Density-matrix bounds for H₃GeOH as Ge–O–H1 bends, (6e, 6o)

The model geometry is Cs, with these bond lengths in Å: Ge–O 1.78; O–H1 0.96; Ge–H2 1.53; Ge–H3, Ge–H4 1.54. Angles: H2–Ge–O 104°, H3–Ge–O 111°, H1–O–Ge 115°. Dihedrals: H3–Ge–O–H1 61°, H2–Ge–O–H1 180°. From there the angle Ge–O–H1 is set to θ = 90°, 105°, 120°, 135°, 150°, 165° and 180°, the two arms turning rigidly. At each point H is the Coulomb Hamiltonian of 6 electrons in the 6 natural orbitals of a ¹A′ CASSCF/def2-SVP solution, with 19 inner orbitals (13 a′, 6 a″) kept full. This finite model is defined by its integrals in double precision, and its lower bounds say nothing about the continuum.

Orbitals at 120° (Cs labels; main atomic weights):
1 (a′): σ(Ge–O, Ge–H2); H2 1s 32%, O 2p 26%, Ge 4p 22%
2 (a′): σ(Ge–O, O–H1); O 2p 67%, H1 1s 16%
3 (a′): σ(Ge–O, O–H, Ge–H); O 2p 45%, H2 1s 22%, Ge 4p 22%
4 (a′): σ*(Ge–O, Ge–H2); Ge 4s 28%, Ge 4p 18%, H2 1s 12%, non-valence 21%
5 (a′): σ*(O–H1); H1 1s 47%, O 2p 21%, non-valence 10%
6 (a′): σ*(Ge–H2); Ge 4p 44%, H2 1s 24%, non-valence 13%

E(θ) is H's lowest singlet eigenvalue, in millihartree (mEh) from −2152.239 hartree. The correlation energy will mean its depth below the restricted Hartree–Fock solution of H that is reached from Φ, the closed-shell determinant of these orbitals with most weight in that state. How do the lower bounds hold up along this path, and do MP2 or coupled cluster fall below them?

Energy bounds are rounded outwards (lower ones down, upper ones up), and MP2, CCSD and CCSD(T) energies towards E. The bounds' gaps, and the percentages that follow, come from the printed numbers.

⟨H⟩ is linear in the one- and two-electron density matrices (the moments), so its minimum under conditions that every state obeys is a lower bound, here certified in interval arithmetic. The minimizing moments are called the optimum. With annihilators a, occupations n = a†a and their total N, ⟨B†B⟩ ≥ 0 for any linear combination B of monomials aa (D), a†a† (Q) or a†a (G). For aaa (T1) or a†aa (T2), the three-electron terms cancel in ⟨B†B + BB†⟩ ≥ 0. The moments are spin-invariant, and obey the sum rules ⟨X(N − 6)⟩ = ⟨XS_z⟩ = 0 for X = 1 or a†a.

Full CI gives the trial state Ψ (¹A′), which is numerically exact, so the gaps below are the lower bounds' own slack.
θ | natural occupations | weight of Φ | correlation energy | E ≤
90° | 1.98 1.98 1.97 0.03 0.02 0.02 | 0.97 | 68.2 | −55.166
105° | 1.98 1.98 1.98 0.03 0.02 0.02 | 0.97 | 66.8 | −64.837
120° | 1.98 1.98 1.98 0.02 0.02 0.02 | 0.97 | 65.5 | −65.659
135° | 1.98 1.98 1.98 0.02 0.02 0.02 | 0.97 | 64.2 | −60.644
150° | 1.98 1.98 1.98 0.02 0.02 0.02 | 0.97 | 62.6 | −52.712
165° | 1.98 1.98 1.98 0.02 0.02 0.02 | 0.97 | 60.7 | −44.968
180° | 1.98 1.98 1.98 0.02 0.02 0.02 | 0.97 | 58.9 | −40.371

Lower bounds, with each gap as a share of the correlation energy:
θ | DQ | DQG | DQG+T1 | DQG+T1+T2
90° | −181.7 (186%) | −57.096 (2.8%) | −55.720 (0.81%) | −55.309 (0.21%)
105° | −185.6 (181%) | −66.740 (2.8%) | −65.351 (0.77%) | −64.958 (0.18%)
120° | −182.4 (178%) | −67.555 (2.9%) | −66.147 (0.75%) | −65.763 (0.16%)
135° | −174.3 (177%) | −62.518 (2.9%) | −61.111 (0.73%) | −60.736 (0.14%)
150° | −163.4 (177%) | −54.528 (2.9%) | −53.151 (0.70%) | −52.796 (0.13%)
165° | −152.3 (177%) | −46.656 (2.8%) | −45.365 (0.65%) | −45.045 (0.13%)
180° | −144.5 (177%) | −41.806 (2.4%) | −40.720 (0.59%) | −40.437 (0.11%)
mean seconds | 0.05 | 0.1 | 0.2 | 1.2

Next is the DQG optimum, uncertified. An eigenvalue is the least value of a condition's mean square over B with coefficients of norm 1 (– if above −10⁻⁵).
θ | DQG gap | largest difference from Ψ's occupations | T1 eigenvalue | T2 eigenvalue | gap closed by T1
90° | 1.930 | 0.0013 | −0.0023 | −0.0036 | 71%
105° | 1.903 | 0.0014 | −0.0023 | −0.0036 | 73%
120° | 1.896 | 0.0015 | −0.0023 | −0.0036 | 74%
135° | 1.874 | 0.0014 | −0.0025 | −0.0038 | 75%
150° | 1.816 | 0.0015 | −0.0028 | −0.0042 | 76%
165° | 1.688 | 0.0015 | −0.0028 | −0.0043 | 76%
180° | 1.435 | 0.0011 | −0.0026 | −0.0039 | 76%

At 90°, where the DQG gap is largest in mEh, Ψ has the leading weights |222000⟩ 0.966, |202020⟩ 0.0063, |211110⟩ 0.0054 (digits are occupations of that point's natural orbitals, in order). The DQG optimum violates T1, for example on orbitals 1 [σ(Ge–H2)], 2 [σ(Ge–O, O–H1)], 3 [σ(Ge–O, O–H, Ge–H)], 4 [σ*(Ge–O, Ge–H2)], 5 [σ*(O–H1)] and 6 [σ*(Ge–H2)]. Take B₁ = a₄↓a₃↑a₂↑, B₂ = a₆↓a₂↑a₁↑ and B₃ = a₅↑a₂↓a₂↑ (braces are anticommutators).
rounded mean of | Ψ | DQG
{B₁†, B₁} = n₂↑n₃↑n₄↓ + (1−n₂↑)(1−n₃↑)(1−n₄↓) = 1 − n₂↑ − n₃↑ − n₄↓ + n₂↑n₃↑ + n₂↑n₄↓ + n₃↑n₄↓ | 0.0057 | 0.0059
{B₂†, B₂} = n₁↑n₂↑n₆↓ + (1−n₁↑)(1−n₂↑)(1−n₆↓) | 0.0037 | 0.0040
{B₃†, B₃} = n₂↑n₂↓n₅↑ + (1−n₂↑)(1−n₂↓)(1−n₅↑) | 0.0010 | 0.0002
{B₁†, B₂} = −[n₂↑ + (1−n₂↑)]a†₃↑a†₄↓a₆↓a₁↑ = −a†₃↑a†₄↓a₆↓a₁↑ | 0.0035 | 0.0036
{B₁†, B₃} = [n₂↑ + (1−n₂↑)]a†₃↑a†₄↓a₅↑a₂↓ = a†₃↑a†₄↓a₅↑a₂↓ | 0.0010 | 0.0017
{B₂†, B₃} = −[n₂↑ + (1−n₂↑)]a†₁↑a†₆↓a₅↑a₂↓ = −a†₁↑a†₆↓a₅↑a₂↓ | −0.0003 | −0.0007
For B = B₁ − B₂ − 2B₃, the last column gives ⟨B†B + BB†⟩ = 0.0059 + 0.0040 + 4×0.0002 − 2×0.0036 − 4×0.0017 − 4×0.0007 = −0.0061, against 0.0012 in Ψ. Alone, this 3×3 block gives E ≥ −57.027, closing 3.6% of the gap.

That optimum also violates T2, for example on orbitals 2 [σ(Ge–O, O–H1)], 3 [σ(Ge–O, O–H, Ge–H)], 4 [σ*(Ge–O, Ge–H2)] and 5 [σ*(O–H1)]. Take B₁ = a†₂↓a₃↑a₂↑ and B₂ = a†₄↓a₅↑a₂↑.
rounded mean of | Ψ | DQG
{B₁†, B₁} = n₂↑(1−n₂↓)n₃↑ + (1−n₂↑)n₂↓(1−n₃↑) = n₂↓ − n₂↑n₂↓ + n₂↑n₃↑ − n₂↓n₃↑ | 0.0029 | 0.0028
{B₂†, B₂} = n₂↑(1−n₄↓)n₅↑ + (1−n₂↑)n₄↓(1−n₅↑) | 0.0015 | 0.0004
{B₁†, B₂} = [n₂↑ + (1−n₂↑)]a†₃↑a†₄↓a₅↑a₂↓ = a†₃↑a†₄↓a₅↑a₂↓ | 0.0010 | 0.0017
In the last column the cross term's size exceeds the Cauchy–Schwarz limit √(0.0028×0.0004) = 0.0011. For B = B₁ − 2B₂, ⟨B†B + BB†⟩ = 0.0028 + 4×0.0004 − 4×0.0017 = −0.0024, against 0.0049 in Ψ. Alone, this 2×2 block gives E ≥ −57.088, closing 0.4% of the gap.

At 120°, Ψ has the leading weights |222000⟩ 0.968, |121101⟩ 0.0039, |202020⟩ 0.0024. The DQG optimum violates T2, for example on orbitals 2 [σ(Ge–O, O–H1)], 4 [σ*(Ge–O, Ge–H2)], 5 [σ*(O–H1)] and 6 [σ*(Ge–H2)]. Take B₁ = a†₅↓a₄↑a₂↑, B₂ = a†₆↓a₅↑a₂↑ and B₃ = a†₅↓a₅↑a₂↑.
rounded mean of | Ψ | DQG
{B₁†, B₁} = n₂↑n₄↑(1−n₅↓) + (1−n₂↑)(1−n₄↑)n₅↓ = n₅↓ + n₂↑n₄↑ − n₂↑n₅↓ − n₄↑n₅↓ | 0.00987 | 0.00811
{B₂†, B₂} = n₂↑n₅↑(1−n₆↓) + (1−n₂↑)(1−n₅↑)n₆↓ | 0.00439 | 0.00375
{B₃†, B₃} = n₂↑n₅↑(1−n₅↓) + (1−n₂↑)(1−n₅↑)n₅↓ | 0.00346 | 0.00300
{B₁†, B₂} = −[n₂↑ + (1−n₂↑)]a†₄↑a†₆↓a₅↓a₅↑ = −a†₄↑a†₆↓a₅↓a₅↑ | 0.00045 | 0.00037
{B₁†, B₃} = [n₂↑(1−n₅↓) − (1−n₂↑)n₅↓]a†₄↑a₅↑ = (n₂↑ − n₅↓)a†₄↑a₅↑ | 0.00533 | 0.00487
{B₂†, B₃} = −[n₂↑n₅↑ − (1−n₂↑)(1−n₅↑)]a†₅↓a₆↓ = (1 − n₂↑ − n₅↑)a†₅↓a₆↓ | −0.00092 | −0.00133
For B = B₁ − B₂ − 2B₃, the last column gives ⟨B†B + BB†⟩ = 0.00811 + 0.00375 + 4×0.00300 − 2×0.00037 − 4×0.00487 − 4×0.00133 = −0.00168, against 0.00220 in Ψ. Alone, this 3×3 block gives E ≥ −67.525, closing 1.6% of the gap.

That optimum also violates T1, for example on orbitals 2 [σ(Ge–O, O–H1)], 3 [σ(Ge–O, O–H, Ge–H)], 4 [σ*(Ge–O, Ge–H2)] and 5 [σ*(O–H1)]. Take B₁ = a₅↑a₃↓a₃↑, B₂ = a₄↑a₂↓a₂↑ and B₃ = a₅↑a₂↓a₂↑, with {B₁†, B₂} = 0.
rounded mean of | Ψ | DQG
{B₁†, B₁} = n₃↑n₃↓n₅↑ + (1−n₃↑)(1−n₃↓)(1−n₅↑) = 1 − n₃↑ − n₃↓ − n₅↑ + n₃↑n₃↓ + n₃↑n₅↑ + n₃↓n₅↑ | 0.00939 | 0.00819
{B₂†, B₂} = n₂↑n₂↓n₄↑ + (1−n₂↑)(1−n₂↓)(1−n₄↑) | 0.00942 | 0.00790
{B₃†, B₃} = n₂↑n₂↓n₅↑ + (1−n₂↑)(1−n₂↓)(1−n₅↑) | 0.00622 | 0.00512
{B₁†, B₃} = [n₅↑ + (1−n₅↑)]a†₃↑a†₃↓a₂↓a₂↑ = a†₃↑a†₃↓a₂↓a₂↑ | 0.00219 | 0.00268
{B₂†, B₃} = [n₂↑n₂↓ − (1−n₂↑)(1−n₂↓)]a†₄↑a₅↑ = −(1 − n₂↑ − n₂↓)a†₄↑a₅↑ | 0.00646 | 0.00637
For B = B₁ + 2B₂ − 3B₃, the last column gives ⟨B†B + BB†⟩ = 0.00819 + 4×0.00790 + 9×0.00512 − 6×0.00268 − 12×0.00637 = −0.00665, against 0.01239 in Ψ. Alone, this 3×3 block gives E ≥ −67.539, closing 0.8% of the gap.

At 180°, Ψ has the leading weights |222000⟩ 0.973, |220200⟩ 0.0054, |022002⟩ 0.0037. The DQG optimum violates T1, for example on orbitals 1 [on O], 2 [σ(O–H1)], 4 [σ*(Ge–H2)], 5 [σ*(O–H1)] and 6 [partly outer O p]. Take B₁ = a₆↑a₅↑a₂↓, B₂ = a₆↑a₄↑a₁↓ and B₃ = a₆↓a₆↑a₁↑.
rounded mean of | Ψ | DQG
{B₁†, B₁} = n₂↓n₅↑n₆↑ + (1−n₂↓)(1−n₅↑)(1−n₆↑) = 1 − n₂↓ − n₅↑ − n₆↑ + n₂↓n₅↑ + n₂↓n₆↑ + n₅↑n₆↑ | 0.00324 | 0.00297
{B₂†, B₂} = n₁↓n₄↑n₆↑ + (1−n₁↓)(1−n₄↑)(1−n₆↑) | 0.00247 | 0.00190
{B₃†, B₃} = n₁↑n₆↑n₆↓ + (1−n₁↑)(1−n₆↑)(1−n₆↓) | 0.00148 | 0.00102
{B₁†, B₂} = [n₆↑ + (1−n₆↑)]a†₂↓a†₅↑a₄↑a₁↓ = a†₂↓a†₅↑a₄↑a₁↓ | −0.00019 | −0.00052
{B₁†, B₃} = −[n₆↑ + (1−n₆↑)]a†₂↓a†₅↑a₆↓a₁↑ = −a†₂↓a†₅↑a₆↓a₁↑ | −0.00054 | −0.00171
{B₂†, B₃} = −[n₆↑ + (1−n₆↑)]a†₁↓a†₄↑a₆↓a₁↑ = −a†₁↓a†₄↑a₆↓a₁↑ | −0.00061 | −0.00076
For B = B₁ + B₂ + 2B₃, the last column gives ⟨B†B + BB†⟩ = 0.00297 + 0.00190 + 4×0.00102 − 2×0.00052 − 4×0.00171 − 4×0.00076 = −0.00197, against 0.00665 in Ψ. Alone, this 3×3 block, the better of two tried, gives E ≥ −41.801, closing 0.3% of the gap.

MP2, CCSD (iterated from the CISD amplitudes) and CCSD(T) are floating-point values for the same H, on the restricted Hartree–Fock solution that Φ relaxes to.
θ | HOMO–LUMO gap (hartree) | MP2 | CCSD | CCSD(T)
90° | 1.03 | −40.0 | −55.004 | −55.047
105° | 1.03 | −49.6 | −64.700 | −64.735
120° | 1.04 | −50.5 | −65.536 | −65.568
135° | 1.04 | −45.7 | −60.529 | −60.560
150° | 1.04 | −38.1 | −52.604 | −52.635
165° | 1.05 | −30.9 | −44.866 | −44.897
180° | 1.04 | −26.9 | −40.280 | −40.309
All the values shown lie above the upper bounds, and so above E.

One point's lower bound and another's upper bound enclose E(180°) − E(120°), which the trial energies put at 25.288.
conditions | at least | at most | width over that
DQG | −41.806 − (−65.659) = 23.853 | −40.371 − (−67.555) = 27.184 | 13%
DQG+T1 | −40.720 − (−65.659) = 24.939 | −40.371 − (−66.147) = 25.776 | 3.3%
DQG+T1+T2 | −40.437 − (−65.659) = 25.222 | −40.371 − (−65.763) = 25.392 | 0.67%
DQG+T1 proves that 120° is the lowest of these points in this orbital space, whereas DQG cannot rule out 105°.